Ising model on the bcc lattice: how to share the energy among clusters

The infinite bcc lattice consists of the integer points (x, y, z) with all three coordinates even or all odd, with metric R² = x² + y² + z². Each site has a spin σ = ±1, and H = Σ J σᵢσⱼ, counting each pair once, with couplings labelled by symmetry class.

class | R² | example | pairs per site
1 | 3 | (0,0,0) to (1,1,1) | 4
3 | 8 | (0,0,0) to (2,2,0) | 6
4 | 11 | (0,0,0) to (3,1,1) | 12

Bound the ground-state energy per site, E₀, for (J₁, J₃, J₄) = (−20, 5, 3), (5, 1, −1) and (−10, −5, 4).

With spatial averages C = ⟨σᵢσⱼ⟩, the energy per site is E = 4J₁C₁ + 6J₃C₃ + 12J₄C₄. If a cluster's energy ε averages to E over its symmetry images, then E₀ ≥ min ε. Equal shares divide each coefficient by the number of such terms in the cluster. Optimized shares, from a linear program, move weight between terms that are congruent under the lattice's symmetries. Consistent marginals also allow differences of congruent products that are not in H, which average to zero too. Every bound is checked exactly on all states. The clusters need not be nested, and a site's letter also stands for its value.

sites | cluster | terms in C₁, C₃, C₄ | states up to symmetry
6 | a (1,1,−1), b (2,0,0), c (0,2,0), d (1,−1,1), e (−1,1,1), f (0,0,2) | 6, 6, 3 | 13
8 | a (−1,−1,−1), b (1,1,−1), c (2,0,0), d (0,2,0), e (1,−1,1), f (−1,1,1), g (0,0,2), k (2,2,2) | 6, 12, 9 | 46
10 | a (0,0,−2), b (−1,−1,−1), c (1,1,−1), d (0,−2,0), e (−2,0,0), f (2,0,0), g (0,2,0), k (1,−1,1), l (−1,1,1), m (0,0,2) | 12, 18, 12 | 90
11 | a (0,0,−2), b (−1,−1,−1), c (1,1,−1), d (0,−2,0), e (−2,0,0), f (0,0,0), g (2,0,0), k (0,2,0), l (1,−1,1), m (−1,1,1), o (0,0,2) | 16, 18, 12 | 180
14 | a (1,1,−1), b (0,0,0), c (2,0,0), d (0,2,0), e (2,2,0), f (1,−1,1), g (−1,1,1), k (3,1,1), l (1,3,1), m (0,0,2), o (2,0,2), p (0,2,2), r (2,2,2), s (1,1,3) | 24, 24, 24 | 554

The 6-site cluster can be checked by hand. The table below lists its states up to symmetry and a flip of all spins, with their sums of the terms in C₁, C₃, C₄, and their energies.
For (−20, 5, 3), equal shares for (C₁, C₃, C₄) are (−40/3, 5, 12), which gives ε₁ ≥ −218/3.
For (5, 1, −1), equal shares are (10/3, 1, −4), which gives ε₂ ≥ −62/3.
For (−10, −5, 4), equal shares are (−20/3, −5, 16), which gives ε₃ ≥ −154/3.

abcdef | sums of its terms | 3ε₁ | 3ε₂ | 3ε₃
++++++ | 6, 6, 3 | −42 | 42 | −66
+++++− | 2, 2, 1 | −14 | 14 | −22
++++−− | 2, −2, −1 | −146 | 26 | −58
+++−−+ | −2, 2, −1 | 74 | −2 | −38
+++−−− | 2, −2, −3 | −218 | 50 | −154
++−−++ | −2, −2, 3 | 158 | −62 | 214
++−−+− | −2, −2, 1 | 86 | −38 | 118
+−−++− | −6, 6, −3 | 222 | −6 | −114

For (−20, 5, 3), take σ = −1 only where x − z ≡ 0, 2 mod 8 (4-site cell). Its moments (C₁, C₃, C₄) are (1/2, 0, −1/6), so E₀ ≤ −46. The table gives a lowest state of each cluster under equal shares, and its lower bounds. Gaps, in brackets, are relative to the ordering energy (a uniformly random configuration’s energy minus this one’s), 46. An entry “same” repeats the bound to its left.

sites | lowest state | equal | optimized | marginals
6 | +++−−− | −218/3 (58%) | same | same
8 | +−−−−−−+ | −92 (100%) | −58 (26%) | same
10 | ++++−+−+−− | −58 (26%) | same | same
11 | ++++−++−+−− | −58 (26%) | same | −46
14 | ++++−++−−+−−−− | −58 (26%) | same | same

So E₀ = −46. On 8 sites equal shares pick +−−−−−−+, which, averaged over the cluster's symmetries, gives ⟨be⟩ = 1 but ⟨ab⟩ = −1, although these are congruent. On 11 sites optimized shares still allow ++++−++−+−−, which gives ⟨adef⟩ = −1 but ⟨adfg⟩ = 1.

For (5, 1, −1), take σ = −1 only where 3x − z ≡ 0, 2 mod 8 (4-site cell). Its moments are (−1/2, 0, 1/6), so E₀ ≤ −12. Gaps, in brackets, are relative to the ordering energy, 12.

sites | lowest state | equal | optimized | marginals
6 | ++−−++ | −62/3 (72%) | same | same
8 | +−++−−+− | −24 (100%) | −16 (33%) | same
10 | ++−−−++++− | −16 (33%) | same | same
11 | ++−−−−++++− | −16 (33%) | same | −12
14 | ++−−−−−+++++−− | −16 (33%) | same | same

So E₀ = −12.

For (−10, −5, 4), take σ = −1 only where x ≡ 0 mod 2 (2-site cell, B2 order). Its moments are (−1, 1, −1), so E₀ ≤ −38. Gaps, in brackets, are relative to the ordering energy, 38.

sites | lowest state | equal | optimized | marginals
6 | +++−−− | −154/3 (35%) | same | same
8 | +−−−−−−+ | −56 (47%) | −44 (16%) | same
10 | ++++−+−+−− | −44 (16%) | same | same
11 | +−−++−++−−+ | −58 (53%) | −44 (16%) | −38
14 | ++++−++−−+−−−− | −44 (16%) | same | same

So E₀ = −38.

The linear programs for the two largest clusters took 0.07 s on 11 sites and 0.2 s on 14 sites.